Temple and Schur bounds for Cr₄Ni as a 5-site fragment of the triangular lattice

Sites 1, 3, 4, 5 are Cr³⁺ (s = 3/2); site 2 is Ni²⁺ (s = 1). H = Σ J Sᵢ·Sⱼ over 5 bonds (model values, cm⁻¹):
J = 14 on 2–5
J = 4 on 1–3, 1–4, 4–5
J = 3 on 3–4
Bound E(S), the lowest energy of total spin S, and find the ground state's spin.

Bounds are rounded outwards (lower ones down, upper ones up), and the squared elements w and the terms of Schur's sum are rounded up. Errors and differences come from the printed numbers.

With S(…) summing spins, H is H₀ = 4 S₁·S₃ + 14 S₂·S₅ + 4 S(1,2,3,5)·S₄ plus V = −4 S₂·S₄ − S₃·S₄. If S(1,3), S(2,5) and S(1,2,3,5) have spins a, b and c, H₀ has Kambe's levels ε = 2 a(a+1) + 7 b(b+1) − 2 c(c+1) + 2 S(S+1) − 62.75. Piece by piece,
  −4 S₂·S₄ ≥ −4×1×(3/2) = −6
  −S₃·S₄ ≥ −(3/2)×(3/2) = −2.25
So V ≥ −6 − 2.25 = −8.25.

By Weyl, a sector's nth level is at least its nth ε − 8.25; ρ is this bound for n = 2. Its first Kambe state has ⟨H⟩ = η ≥ E, where each bond of V adds J × projection factors × the dot product of the groups it joins. V's squared elements w to other states follow from 6j symbols, and only nonzero ones are listed. Temple gives E ≥ η − Σw/(ρ − η) if η < ρ. The Schur complement gives E ≥ L if L < ρ and Σ w/(ε − 8.25 − L) ≤ η − L.

S = 0, 9 multiplets: (a, b, c) = (1, 1/2, 3/2) at ε = −61, (2, 1/2, 3/2) at −53, (0, 3/2, 3/2) at −44, (1, 3/2, 3/2) at −40, …
  η = −61 − 4×(−2/9)×(−15/4) − 1×(1/3)×(−15/4) = −757/12, between −63.08334 and −63.08333, and ρ = −61.25.
  To (2, 1/2, 3/2) at −53: w = 3/4 = 0.75
  To (1, 3/2, 3/2) at −40: w = 4²×25/18 < 22.223
  Temple: E ≥ −63.08334 − 22.973/1.83333 ≥ −75.615, worse than Weyl's −69.25.
  Schur: L = −64.658 works, as 0.75/3.408 + 22.223/16.408 ≤ 0.22008 + 1.35441 = 1.57449 ≤ 1.57466.

S = 1, 24 multiplets: (a, b, c) = (2, 1/2, 5/2) at ε = −59, (1, 1/2, 3/2) at −57, (0, 1/2, 1/2) at −55, (1, 1/2, 1/2) at −51, …
  η = −59 − 4×(−2/15)×(−21/4) − 1×(2/5)×(−21/4) = −59.7, and ρ = −65.25.
  To (1, 1/2, 3/2) at −57: w = 27/25 = 1.08
  To (2, 1/2, 3/2) at −49: w = (−4×4 − 3×1)²×1/100 = 3.61
  To (3, 1/2, 5/2) at −47: w = 63/400 = 0.1575
  To (2, 3/2, 5/2) at −38: w = 4²×7/5 = 22.4
  To (2, 3/2, 3/2) at −28: w = 4²×1/10 = 1.6
  Temple fails, as η ≥ ρ.
  Schur: L = −65.511 works, as 1.08/0.261 + 3.61/8.261 + 0.1575/10.261 + 22.4/19.261 + 1.6/29.261 ≤ 4.138 + 0.437 + 0.0154 + 1.163 + 0.0547 = 5.8081 ≤ 5.811.

S = 2, 30 multiplets: (a, b, c) = (3, 1/2, 7/2) at ε = −53, (2, 1/2, 5/2) at −51, (1, 1/2, 3/2) at −49, (0, 1/2, 1/2) at −47, …
  η = −53 − 4×(−2/21)×(−27/4) − 1×(3/7)×(−27/4) = −1475/28, between −52.6786 and −52.6785, and ρ = −59.25.
  To (2, 1/2, 5/2) at −51: w < 0.8572
  To (3, 1/2, 5/2) at −39: w = (−4×4 − 3×1)²×2/147 < 4.912
  To (3, 3/2, 7/2) at −32: w = 4²×135/98 < 22.05
  To (3, 3/2, 5/2) at −18: w = 4²×25/147 < 2.722
  Temple fails, as η ≥ ρ.
  Schur: L = −59.418 works, as 0.8572/0.168 + 4.912/12.168 + 22.05/19.168 + 2.722/33.168 ≤ 5.1024 + 0.4037 + 1.1504 + 0.0821 = 6.7386 ≤ 6.7394.

Diagonalization certifies −63.96614 ≤ E(0) ≤ −63.96613. Errors from that upper end, relative to η − E ≈ −63.08333 + 63.96613 = 0.8828, with Schur and Ritz keeping the lowest Kambe states exactly:
  Weyl: ≥ −69.25 (599%)
  Temple: ≥ −75.615 (1320%)
  1 state: ≥ −64.658 (78%), ≤ −63.08333 (100%)
  2 states: ≥ −64.504 (61%), ≤ −63.135 (94%)
  3 states: ≥ −64.519 (63%), ≤ −63.135 (94%)
  5 states: ≥ −63.9674 (0.14%), ≤ −63.9621 (0.46%)
  8 states: ≥ −63.96614 (<0.01%), ≤ −63.96613 (<0.01%)
Schur's bound holds at every size, but need not rise with it.
Second-order perturbation theory, −63.08333 − 0.75/8 − 22.223/21 ≈ −64.235, is too low by 30% of η − E.

For other spins Weyl gives E(3) ≥ −49.25 from (3, 1/2, 7/2), E(4) ≥ −33.25 from (3, 1/2, 7/2), E(5) ≥ −13.25 from (3, 1/2, 7/2), and no less for the rest. That leaves S = 0 and 1 open. With every sector diagonalized, E(0) ≤ −63.96613 and any other spin has E ≥ −62.1141, so 0 is lowest, by at least 1.85203 cm⁻¹.